Three strictly correlated electrons in a dot of 14 squares

In the continuous plane, the density ρ is constant on unit squares, listed with their lowest corners: A (2,0) 0.35, B (1,1) 0.2, C (2,1) 0.25, D (3,1) 0.25, E (4,1) 0.25, F (0,2) 0.1, G (1,2) 0.15, H (3,2) 0.2, J (4,2) 0.25, K (5,2) 0.35, L (1,3) 0.1, M (3,3) 0.15, P (4,3) 0.2, Q (5,3) 0.2. Pairs at distance d repel with w = 1/√(d² + 1). V is the least mean repulsion of any plan, a joint distribution of the 3 positions with density ρ.

Bounds on V are rounded outwards (lower ones down, upper ones up), and the constant κ is rounded up. Gaps come from the printed numbers.

With ∫rρ = (10.5, 6.5) and ∫r²ρ = 60.20, the mean d² of a pair is at most (60.20 − 152.5/3) ≈ 9.37, which would need a fixed centre of mass. As w is falling and convex in d², V ≥ 0.931.

A plan on cell centres becomes a continuous one, with the same distances, when all particles slide together across their cells. This one gives V ≤ 1.071:
probability | cells | d² | repulsion, rounded
0.05 | AGJ | 5, 8, 9 | 0.408 + 0.333 + 0.316 = 1.057
0.2 | AHK | 5, 13, 4 | 0.408 + 0.267 + 0.447 = 1.122
0.1 | AJL | 8, 10, 10 | 0.333 + 0.302 + 0.302 = 0.937
0.05 | BDQ | 4, 20, 8 | 0.447 + 0.218 + 0.333 = 0.998
0.15 | BEP | 9, 13, 4 | 0.316 + 0.267 + 0.447 = 1.030
0.05 | CEP | 4, 8, 4 | 0.447 + 0.333 + 0.447 = 1.227
0.05 | CEQ | 4, 13, 5 | 0.447 + 0.267 + 0.408 = 1.122
0.15 | CKM | 10, 5, 5 | 0.302 + 0.408 + 0.408 = 1.118
0.1 | DFJ | 10, 2, 16 | 0.302 + 0.577 + 0.243 = 1.122
0.1 | DGQ | 5, 8, 17 | 0.408 + 0.333 + 0.236 = 0.977

For a lower bound, take any plan and round each coordinate up or down at random, independently and without bias, to a mesh of spacing h. That adds a variance of h²/6 on average, so if w″ ≤ κ the repulsion rises by at most κh²/6 for each pair and axis, or κh² in all. Here w″ peaks at d² = 1.5, and κ = 0.203 suffices. Whatever the plan, each cell's weight goes equally to its corners, giving node occupations m. So for any potential u on the nodes, the rounded plan costs at least the mesh bound, Σmu + min(repulsion − Σu), minimized over all their configurations. For h = 1, with an optimal u rounded:
y = 0, x = 2, 3: m = 0.0875, 0.0875; u = 0.148, 0.225
y = 1, x = 1, 2, 3, 4, 5: m = 0.05, 0.2, 0.2125, 0.125, 0.0625; u = 0.134, 0.274, 0.398, 0.398, 0.291
y = 2, x = 0, 1, 2, 3, 4, 5, 6: m = 0.025, 0.1125, 0.15, 0.175, 0.2375, 0.2125, 0.0875; u = 0.018, 0.161, 0.335, 0.517, 0.528, 0.393, 0.211
y = 3, x = 0, 1, 2, 3, 4, 5, 6: m = 0.025, 0.0875, 0.0625, 0.0875, 0.2, 0.25, 0.1375; u = 0, 0.13, 0.279, 0.405, 0.46, 0.35, 0.197
y = 4, x = 1, 2, 3, 4, 5, 6: m = 0.025, 0.025, 0.0375, 0.0875, 0.1, 0.05; u = 0.058, 0.155, 0.236, 0.279, 0.213, 0.105
Rounded down, Σmu is 0.9692 and the minimum is 0.0302, with particles at (3, 1), (5, 3) and (1, 4).

Finer meshes, with upper bounds from sliding plans across cells of side h (the best of which stands for V in gap/V), give
h | nodes | mesh bound | κh², rounded up | V ≥ | V ≤ | gap/V | time
1 | 27 | 0.999 | 0.203 | 0.796 | 1.071 | 27% | 0.03 s
1/2 | 81 | 1.019 | 0.051 | 0.968 | 1.039 | 6.9% | 0.1 s
1/3 | 163 | 1.023 | 0.023 | 1.000 | 1.033 | 3.2% | 0.5 s
1/4 | 273 | 1.0255 | 0.0127 | 1.0128 | 1.0304 | 1.7% | 2 s

Averages over the finest plan (uncertified):
one electron in | the others' centre | nearest neighbour
A, around (2.5, 0.5) | (4.1, 2.7) | 2.5
B, around (1.5, 1.5) | (4.5, 2.5) | 2.6
C, around (2.5, 1.5) | (4.3, 2.8) | 2.3
D, around (3.5, 1.5) | (3.1, 2.6) | 2.3
E, around (4.5, 1.5) | (3.2, 2.6) | 2.2
F, around (0.5, 2.5) | (4.1, 2.2) | 2.8
G, around (1.5, 2.5) | (4.2, 2.1) | 2.6
H, around (3.5, 2.5) | (4.0, 1.6) | 2.3
J, around (4.5, 2.5) | (2.6, 2.1) | 2.3
K, around (5.5, 2.5) | (2.7, 1.8) | 2.3
L, around (1.5, 3.5) | (3.8, 1.7) | 2.9
M, around (3.5, 3.5) | (3.8, 1.5) | 2.3
P, around (4.5, 3.5) | (3.1, 1.6) | 2.3
Q, around (5.5, 3.5) | (2.8, 1.7) | 2.3